Cutting planes from counting electrons and coupling spins: 9 electrons in 7 orbitals of CoO with its Co–O bond stretched to 3.95 Å

CoO, with its Co–O bond stretched from 1.60 to 3.95 Å. It lies along z. We keep 9 electrons in 7 localized ROHF/def2-TZVP orbitals of the quartet, and freeze the other 26. Filled in the mean field: 1 = s(Co), 2 = d(Co), 3 = py(O). Half filled: 4 = dxy(Co), 5 = dyz(Co), 6 = d′(Co). Empty: 7 = pz(O).

H = Σ h_pq E_pq + ½ Σ (pq|rs)(E_pq E_rs − δ_qr E_ps), where E_pq = a_p†a_q + b_p†b_q, and a and b annihilate up and down electrons. Our bounds are for this finite model, defined by these rounded integrals, with h_pq = h_qp, (pq|rs) = (qp|rs) = (rs|pq) and all others zero. All energies are in millihartree.
h11 = −2670, h22 = −5280, h33 = −2313, h44 = −5301, h55 = −5304, h66 = −5219, h77 = −2338, h12 = 2, h16 = −11, h17 = −34, h26 = −1, h27 = −9, h35 = 1, h67 = −11
(11|11) = 286, (11|22) = 370, (11|33) = 137, (11|44) = 371, (11|55) = 371, (11|66) = 371, (11|77) = 142, (22|22) = 960, (22|33) = 133, (22|44) = 921, (22|55) = 921, (22|66) = 887, (22|77) = 138, (33|33) = 796, (33|44) = 132, (33|55) = 133, (33|66) = 133, (33|77) = 715, (44|44) = 988, (44|55) = 911, (44|66) = 911, (44|77) = 137, (55|55) = 988, (55|66) = 911, (55|77) = 139, (66|66) = 988, (66|77) = 139, (77|77) = 791
(12|12) = 7, (14|14) = 6, (15|15) = 6, (16|16) = 6, (17|17) = 6, (24|24) = 26, (25|25) = 26, (26|26) = 43, (37|37) = 40, (45|45) = 38, (46|46) = 38, (56|56) = 38
(11|17) = 13, (11|27) = 1, (11|67) = 1, (22|12) = −2, (22|16) = 1, (22|17) = 23, (22|27) = 2, (22|67) = 3, (33|12) = 1, (33|16) = 2, (33|17) = −47, (33|26) = 1, (33|27) = −1, (33|35) = −1, (33|67) = −1, (44|12) = −1, (44|16) = 1, (44|17) = 23, (44|26) = −20, (44|27) = 2, (44|67) = 3, (55|12) = −1, (55|16) = 2, (55|17) = 23, (55|26) = 20, (55|27) = 2, (55|67) = 3, (66|12) = 1, (66|16) = 2, (66|17) = 23, (66|27) = 2, (66|67) = 3, (77|12) = 1, (77|16) = 2, (77|17) = −53, (77|26) = 1, (77|27) = −1, (77|35) = −1, (77|67) = −1
(12|27) = 1, (13|37) = −3, (14|46) = −1, (14|47) = 1, (15|56) = 1, (15|57) = 1, (16|26) = 1, (16|67) = 1, (24|46) = 10, (25|56) = −10

How far can a lower bound on the energy E of the lowest quartet be raised by linear inequalities that can be derived by hand, with no new matrix conditions? The variational 2-RDM (two-electron reduced density matrix) lower bound, or bootstrap, is a semidefinite program. Its unknowns are the one- and two-body moments (expectation values), and it minimizes ⟨H⟩ under conditions that the true state meets. The moments that it finds, the minimizer, need not be those of any state. They can be taken real, and averaged over spin rotations and the changes of orbitals' signs that leave H unchanged. For an open shell, averaging over rotations makes the program smaller but the bound weaker. We start with the sum rules ⟨N⟩ = 9, ⟨E_pq N⟩ = 9⟨E_pq⟩ and ⟨S²⟩ = 15/4, and with ⟨O†O⟩ ≥ 0 for every O that removes two electrons (the P condition), adds two (Q) or moves one (G). At each step we try several further conditions, and keep the cheapest that gains at least three quarters as much as the best.

For orbital 1, say, α1 = a1†a1, β1 = b1†b1, n1 = E11, m1 = 2 − n1, q1 = n1 − 1, S1 is its spin, and z1 and s1 project on zero and single occupation. A configuration lists the number of electrons in each orbital. The upper bound comes from a truncated configuration-interaction (CI) trial state, here CI in the configurations 2211111, 1211112 and 2111121, at −20891.350. Its main configurations, with their weights rounded down, are 2211111 99.8%, 1211112 0.12%. We build several such states with the help of full CI, which is affordable here, and pick one with a small error. Full CI also guides the search, by showing how much is left to gain. Numbers are computed in floating point unless they are called proved. Proved bounds are rounded outwards. Unproved energies and gains can be off by 1 in their last digit, as we round them so that they add up. Working uses the printed numbers, an expectation value given without working uses the unrounded moments, and a 0 may be a small number rounded.

Step 1. P, Q and G give −20893.200, which leaves a gap of 1.850. We show a few of the moments, rounded, in units of 10⁻⁴. We mostly pick ones that differ a lot from the trial state's, or that a test below depends on.
moment | meaning | trial state | minimizer
q3 | excess electrons in py(O) | 0 | 244
q7 | excess electrons in pz(O) | 12 | 260
m2q7 | holes in d(Co) times excess electrons in pz(O) | 0 | −401
q3q7 | excess electrons in py(O) times excess electrons in pz(O) | 0 | −229
S3·S4 | spin correlation of py(O) and dxy(Co) | −1659 | 2330
S6·S7 | spin correlation of d′(Co) and pz(O) | −1671 | −6854
E62 | an electron from d(Co) to d′(Co) | −136 | −109
Against the trial state, the minimizer changes the terms of H that move no electrons by +3.44. Among the others, it saves most on moving an electron from d(Co) to d′(Co) (−4.39).

To find the numbered tests, we scan thousands of simple inequalities at the minimizer, and pick a few that it breaks, favouring short ones with a large estimated gain. For contrast, we sometimes add one that it meets.

(1) An orbital that is empty or doubly occupied acts as a spin ½ (Anderson's pseudospin), which adding a pair flips. W = ¼[(n2 − 1)(n7 − 1) − (E27² + E72²)] is a product of the pseudospins of d(Co) and pz(O). It is ¼ or −¾ if neither is singly occupied, and otherwise 0. So W ≤ ¼(1 − s7).
⟨¼(1 − s7) − W⟩ = ⟨¼ − ¼ q7 − ¼ s7 + ¼ m2q7 + ½ E72²⟩ = 2500 − ¼(260) − ¼(9740) + ¼(−401) + ½(0) ≈ −100, which is impossible. The trial state gives 0.

(2) X = 2 q3 + q7 takes integer values, so X² ≥ X.
⟨X⟩ = ⟨2 q3 + q7⟩ = 2(244) + 260 = 748
⟨X²⟩ = ⟨5 − 4 s3 − s7 + 4 q3q7⟩ = 50000 − 4(9756) − 9740 + 4(−229) = 320
⟨½X(X − 1)⟩ = ½(320) − ½(748) = −214, which is impossible. The trial state gives 0.

A condition's cost is its number of Lagrange multipliers: one for an equation or inequality, and r(r + 1)/2 for each spin block with r rows, which makes 3724 for P, Q and G. Its gain is the rise in the bound when we add it and solve again.
condition | cost | gain
(1) alone | 1 | 0.016
(2) alone | 1 | 1.402
(1) and (2) | 2 | 1.416
(1) for every choice of orbitals | 42 | 0.018
(2) for every choice of orbitals | 42 | 1.515
We keep (2) alone, and the gap falls to 0.448.

Step 2.
moment | meaning | trial state | minimizer
s7 | pz(O) singly occupied | 9988 | 9867
q3q7 | excess electrons in py(O) times excess electrons in pz(O) | 0 | −132
S3·S4 | spin correlation of py(O) and dxy(Co) | −1659 | 2406
S6·S7 | spin correlation of d′(Co) and pz(O) | −1671 | −6760
E62 | an electron from d(Co) to d′(Co) | −136 | −114

(3) W = 3 S6·S7 − 5 S3·S7 vanishes unless pz(O) has an unpaired electron. If only orbital 6 has one too, W ≥ −9/4, and if only 3 has, W ≥ −5/4. If both have, W is −½ in the quartet and −3 or 4 in the doublets. So W ≥ −3 s7.
⟨3 s7 + 3 S6·S7 − 5 S3·S7⟩ = 3(9867) + 3(−6760) − 5(2423) = −2794, which is impossible. The trial state gives 12467. Mixing in 2794/15261 ≈ 18% of the trial state would repair it, so alone it can close at most that much of the gap.

(4) X = q3 + q7, the electrons in py(O) and pz(O) less 2, takes integer values, so X² ≥ X.
⟨X⟩ = ⟨q3 + q7⟩ = 60 + 117 = 177
⟨X²⟩ = ⟨2 − s3 − s7 + 2 q3q7⟩ = 20000 − 9842 − 9867 + 2(−132) = 27
⟨½X(X − 1)⟩ = ½(27) − ½(177) = −75, which is impossible. The trial state gives 0.

(5) Let T = S5 + S6 + S7, the spin of dyz(Co), d′(Co) and pz(O), and X = s5 + s6 + s7 − 2. If all are singly occupied, X = 1 and a spin is left over, so T² ≥ ¾. Otherwise X ≤ 0. So T² ≥ ¾X.
⟨T² − ¾X⟩ = ⟨3/2 + 2 S5·S6 + 2 S5·S7 + 2 S6·S7⟩ = 15000 + 2(2412) + 2(−2662) + 2(−6760) = 980, so it holds. The trial state gives 13315.

A triangle inequality says that the probabilities of an occupation pattern on three spin orbitals and of its opposite have a nonnegative sum.
condition | cost | gain
(3) alone | 1 | 0.003
(4) alone | 1 | 0.191
(1) alone | 1 | 0.014
(4) for every choice of orbitals | 21 | 0.206
(5) for every choice of orbitals | 35 | 0.000
(1) for every choice of orbitals | 42 | 0.014
(3) for every choice of orbitals | 210 | 0.003
all triangle inequalities | 728 | 0.023
We keep (4) alone, and the gap falls to 0.257.

Step 3. The unit is now 10⁻⁵.
moment | meaning | trial state | minimizer
m2q6 | holes in d(Co) times excess electrons in d′(Co) | 19 | 1476
S1·S6 | spin correlation of s(Co) and d′(Co) | −32 | −101
S3·S4 | spin correlation of py(O) and dxy(Co) | −16589 | 24219
S6·S7 | spin correlation of d′(Co) and pz(O) | −16708 | −72764
E62 | an electron from d(Co) to d′(Co) | −1361 | −1221

(6) The spin of s(Co) can't pair fully with dxy(Co), dyz(Co) and d′(Co) at once. They have spin j ≤ 3/2, and its product with a spin ½ is at least −(j + 1)/2. So S1·(S4 + S5 + S6) ≥ −(5/4) s1.
⟨(5/4) s1 + S1·S4 + S1·S5 + S1·S6⟩ = (5/4)(169) + (−80) + (−85) + (−101) ≈ −55, which is impossible. The trial state gives 54. So alone it can close at most 55/109 ≈ 50% of the gap.

(7) X = m2 − q6, or 3 less the electrons in d(Co) and d′(Co), takes integer values, so X² ≥ X.
⟨X⟩ = ⟨m2 − q6⟩ = 6836 − 629 = 6207
⟨X²⟩ = ⟨1 + m2 + 2 z2 − s6 − 2 m2q6⟩ = 100000 + 6836 + 2(0) − 99371 − 2(1476) = 4513
⟨½X(X − 1)⟩ = ½(4513) − ½(6207) = −847, which is impossible. The trial state gives 0.

condition | cost | gain
(6) alone | 1 | 0.008
(7) alone | 1 | 0.014
(1) alone | 1 | 0.000
(6) and (7) | 2 | 0.022
(7) for every choice of orbitals | 21 | 0.015
all triangle inequalities | 728 | 0.004
The last addition has cut the gain of (1) from 0.014 to 0.000. We keep (6) and (7), and the gap falls to 0.235.

Step 4.
moment | meaning | trial state | minimizer
q3q5 | excess electrons in py(O) times excess electrons in dyz(Co) | 0 | 84
S3·S4 | spin correlation of py(O) and dxy(Co) | −16589 | 24288
S6·S7 | spin correlation of d′(Co) and pz(O) | −16708 | −67782
E62 | an electron from d(Co) to d′(Co) | −1361 | −1250
E53² | a pair from py(O) to dyz(Co) | 0 | −1
Against the trial state, the minimizer changes the terms of H that move no electrons by +3.003. Among the others, it saves most on moving an electron from d(Co) to d′(Co) (−2.510).

(8) W = ¼[(n3 − 1)(n5 − 1) + (E35² + E53²)] is a product of the pseudospins of py(O) and dyz(Co). It is ¼ or −¾ if neither is singly occupied, and otherwise 0. So W ≤ ¼(1 − s3).
⟨¼(1 − s3) − W⟩ = ⟨¼ − ¼ s3 − ¼ q3q5 − ½ E53²⟩ = 25000 − ¼(99990) − ¼(84) − ½(−1) = −18, which is impossible. The trial state gives 0.

(9) X = α3 + β6 + β7 − 1 takes integer values, so X(X − 1) ≥ 0.
⟨½X(X − 1)⟩ = ⟨1 − α3 − β6 − β7 + α3β6 + α3β7 + β6β7⟩ = 100000 − 50005 − 50174 − 50079 + 28600 + 16724 + 2529 = −2405, which is impossible. The trial state gives 16636. So alone it can close at most 2405/19041 ≈ 13% of the gap.

(10) While py(O) holds one electron, the other orbitals have spin 1 or 2, to make 3/2 in all. Then S3·S = ½(S² + S3² − (S − S3)²) is 5/4 or −¾. So S3·S ≤ (5/4) s3.
⟨S3·S⟩ = ⟨¾ s3 + S1·S3 + S2·S3 + S3·S4 + S3·S5 + S3·S6 + S3·S7⟩ = ¾(99990) + 25 + 863 + 24288 + 21448 + (−10528) + 24951 = 136039.5
⟨(5/4) s3 − S3·S⟩ = (5/4)(99990) − 136039.5 = −11052, which is impossible. The trial state gives 74770. So alone it can close at most 11052/85822 ≈ 13% of the gap.

condition | cost | gain
(8) alone | 1 | 0.000
(9) alone | 1 | 0.002
(10) alone | 1 | 0.004
(1) alone | 1 | 0.000
(10) for every choice of orbitals | 7 | 0.004
(8) for every choice of orbitals | 42 | 0.000
(9) for every choice of orbitals | 105 | 0.003
all triangle inequalities | 728 | 0.003
We keep (10) alone, and the gap falls to 0.231.

In one more step we solve with 4 conditions, but the one that we would keep narrows the gap by under 1%. We stop without it.

Erdahl's T1 condition is ⟨O†O + OO†⟩ ≥ 0 for any sum O of products of three annihilators. The three-body terms cancel. T2 is like T1, but for products of a creator followed by two annihilators. T2′ extends T2 by letting each of its two squares add its own single annihilators, on any of the same orbitals, to O.
These four additions cost 5, and close 88% of the gap. Leaving out each addition in turn would lose 0.000, 0.195, 0.026 and 0.004. So (2) could now be dropped. For comparison, P, Q and G would leave 1.395 with all of T1 at a cost of 6958, or 1.225 with all of T2′ at a cost of 74781. On top of all of T2′, our inequalities would still gain 1.189, so it doesn't imply them all.

For the member of the multiplet with Sz = S, which S₊ annihilates, instead of the average over rotations, P, Q and G alone would cost 10675 and leave an energy gap of 1.651.

For the conditions that we kept, the Lagrange multipliers write H as a constant plus terms with nonnegative expectation values (a sum-of-squares certificate, too long to print). Rounding them and the trial state, checking in exact arithmetic and rounding the result outwards proves −20891.581 ≤ E ≤ −20891.350.
Evaluating the certificate in the trial state shows where the remaining gap is, rounded so as to add up: 0.005 in Q, 0.163 in G, 0.015 in (6) and (7) and 0.048 in (10). The other conditions have under 0.001 each. Full CI gives −20891.379, so 0.029 of the gap is the trial state's own error.